Moment hierarchy for a Kitaev–Heisenberg–Γ-type model on the hyperoctagon lattice, K = −1, J = 0.3, Γ = 1

Spins 1/2 with Pauli matrices σ = (X, Y, Z) sit on the infinite hyperoctagon lattice (the cubic three-coordinated net (10,3)-a). Its 3D cell has four sites (A1 to A4), and A4(1,0,0) is A4 shifted by (1,0,0) cells. Each cell's six bonds are equivalent, with K = −1: x-bonds A1–A2, A3–A4(1,0,0); y-bonds A1–A3(0,1,0), A2–A4; z-bonds A1–A4(0,0,−1), A2–A3.
H = Σ K σᵞᵢσᵞⱼ + J Σ σᵢ·σⱼ + Γ Σ (σᵅᵢσᵝⱼ + σᵝᵢσᵅⱼ) counts each bond once, with J = 0.3 and Γ = 1. Here γ is the bond's own axis, and α and β are the other two. Bound the ground-state energy per site, e.

Bounds and proved ranges are rounded outwards (lower ends down, upper ends up). Gaps and percentages come from the printed numbers.

Let k be the mean of ⟨σᵞσᵞ⟩ over the bonds, c that of ⟨σ·σ⟩ over the bonds and g that of ⟨σᵅσᵝ + σᵝσᵅ⟩ over the bonds. Then e = −1.5 k + 0.45 c + 1.5 g. A symmetry that permutes the bonds' axes permutes X, Y and Z with them, by a rotation that includes time reversal if the permutation is odd. One bond is diagonal in Bell states, with levels 0.1, 1.3, −2.7, 1.3. Term by term, e ≥ −(3/2) × 2.7 = −4.0500.

Any state bounds e from above. These repeat a unit along the given cell vectors, perhaps with commuting or disjoint gates on top, so that interval arithmetic can evaluate them on the infinite lattice.
optimized unit | repeated by | e ≤
20 unentangled spins | (1,2,1) (1,1,−1) (1,−1,0) | −1.2635
16 spins with 24 commuting gates exp(−iθSᶻSᶻ), one a bond, in local axes | (1,2,1) (1,1,−1) (1,0,1) | −1.7567
one 16-site and one 4-site cluster | (1,2,1) (1,1,−1) (1,−1,0) | −1.6924
one 16-site and one 4-site cluster joined by two 4-site and four 3-site gates | (1,2,1) (1,1,−1) (1,−1,0) | −1.8397

The matrix ⟨P†Q⟩ over any list of operators is positive semidefinite in every state. A ground state averaged over symmetries keeps its energy, so entries can be equated under translations and 24 point operations, and many vanish or coincide by spin symmetries and time reversal. Optimizing over the remaining entries, or moments, is a semidefinite program, whose dual certificate is verified in interval arithmetic. The list is centred on A1, with 1 included, and reach is the sum of an operator's sites' distances from the centre, in bonds. For example, with A1, A2, A3(0,1,0), A4(0,0,−1) as sites 0 to 3, the matrix's real part includes
P \ Q | X₀ | X₁ | X₂ | iZ₀Y₃ | iZ₀Z₁
X₀ | 1 | k | ⟨X₀X₂⟩ | ⟨X₀X₂⟩ | (1/2)g
X₁ | k | 1 | ⟨X₁X₂⟩ | 0 | (1/2)g
X₂ | ⟨X₀X₂⟩ | ⟨X₁X₂⟩ | 1 | 0 | 0
iZ₀Y₃ | ⟨X₀X₂⟩ | 0 | 0 | 1 | ⟨Z₁Y₃⟩
iZ₀Z₁ | (1/2)g | (1/2)g | 0 | ⟨Z₁Y₃⟩ | 1

rung | operators added (how many) | moments | e ≥ | relative gap to −1.8397 | uncertified k, c, g | seconds
1 | X, Y, Z to reach 1 (12); H's own bond strings to reach 1 (15) | 10 | −2.3435 | 27% | 0.57, 0.55, −1.15 | <0.1
2 | X, Y, Z to reach 2 (30); H's own bond strings to reach 3 (45) | 128 | −2.3155 | 26% | 0.57, 0.55, −1.14 | <0.1
3 | other Pauli strings on bonds to reach 3 (36) | 304 | −2.1789 | 18% | 0.53, 0.51, −1.08 | 0.1
4 | products of spins two steps apart to reach 2 (81) | 805 | −2.1390 | 16% | 0.52, 0.49, −1.05 | 0.7
5 | three-spin products to reach 2 (81) | 805 | −2.1206 | 15% | 0.51, 0.48, −1.05 | 2
6 | three-spin products to reach 5 (324) | 3001 | −2.0857 | 13% | 0.51, 0.47, −1.03 | 16
Three-spin products live on connected triples.

Starting from rung 5's −2.1206, each group of operators is either dropped or extended by one shell, and the extensions' gains were used to choose rung 6:
operators | e ≥ if dropped | next reach (how many) | moments | e ≥ if extended
X, Y, Z | −2.1732 | 3 (66) | 1042 | −2.0900
H's own bond strings | −2.1498 | 5 (105) | 1711 | −2.1181
other Pauli strings on bonds | −2.1629 | 5 (84) | 1517 | −2.1083
products of spins two steps apart | −2.1510 | 4 (216) | 3181 | −2.1122
three-spin products | −2.1390 | 3 (243) | 805 | −2.0874
Dropping X, Y, Z costs most, 0.0526 or 19% of that rung's gap. Of the extensions that were run, that of three-spin products gains most, 0.0332 or 12% of that rung's gap.

Rung 6 raises the −4.0500 found by hand to −2.0857, with a separate certificate that isn't printed. So −2.0857 ≤ e ≤ −1.8397, which is 0.5762 to 0.8222 below the unentangled state's −1.2635. Diagonalizing 16 sites with periods (1,2,1) (1,1,−1) (1,0,1) gives an uncertified −1.8974. Minimizing and maximizing a mean under rung 5 and e ≤ −1.8397 bounds it too.
symmetry-averaged mean | rung 6, uncertified | best trial state | proved range
k | 0.506 | 0.444 | 0.262 to 0.559
c | 0.474 | 0.407 | 0.030 to 0.710
g | −1.027 | −0.905 | −1.063 to −0.795

At other values of Γ, rung 5 and a state with commuting gates, its repeating unit and angles chosen afresh for each row, give these bounds, beside the rung's uncertified means:
Γ | e ≥ | e ≤ | relative gap | k | c | g
0.25 | −0.9670 | −0.7582 | 28% | 0.53 | 0.42 | −0.97
0.5 | −1.3427 | −1.1040 | 22% | 0.52 | 0.47 | −1.02
0.75 | −1.7298 | −1.4034 | 23% | 0.52 | 0.48 | −1.04
1.25 | −2.5133 | −2.0822 | 21% | 0.51 | 0.48 | −1.05
1.5 | −2.9073 | −2.3400 | 24% | 0.50 | 0.48 | −1.05
2 | −3.6978 | −2.9893 | 24% | 0.50 | 0.48 | −1.06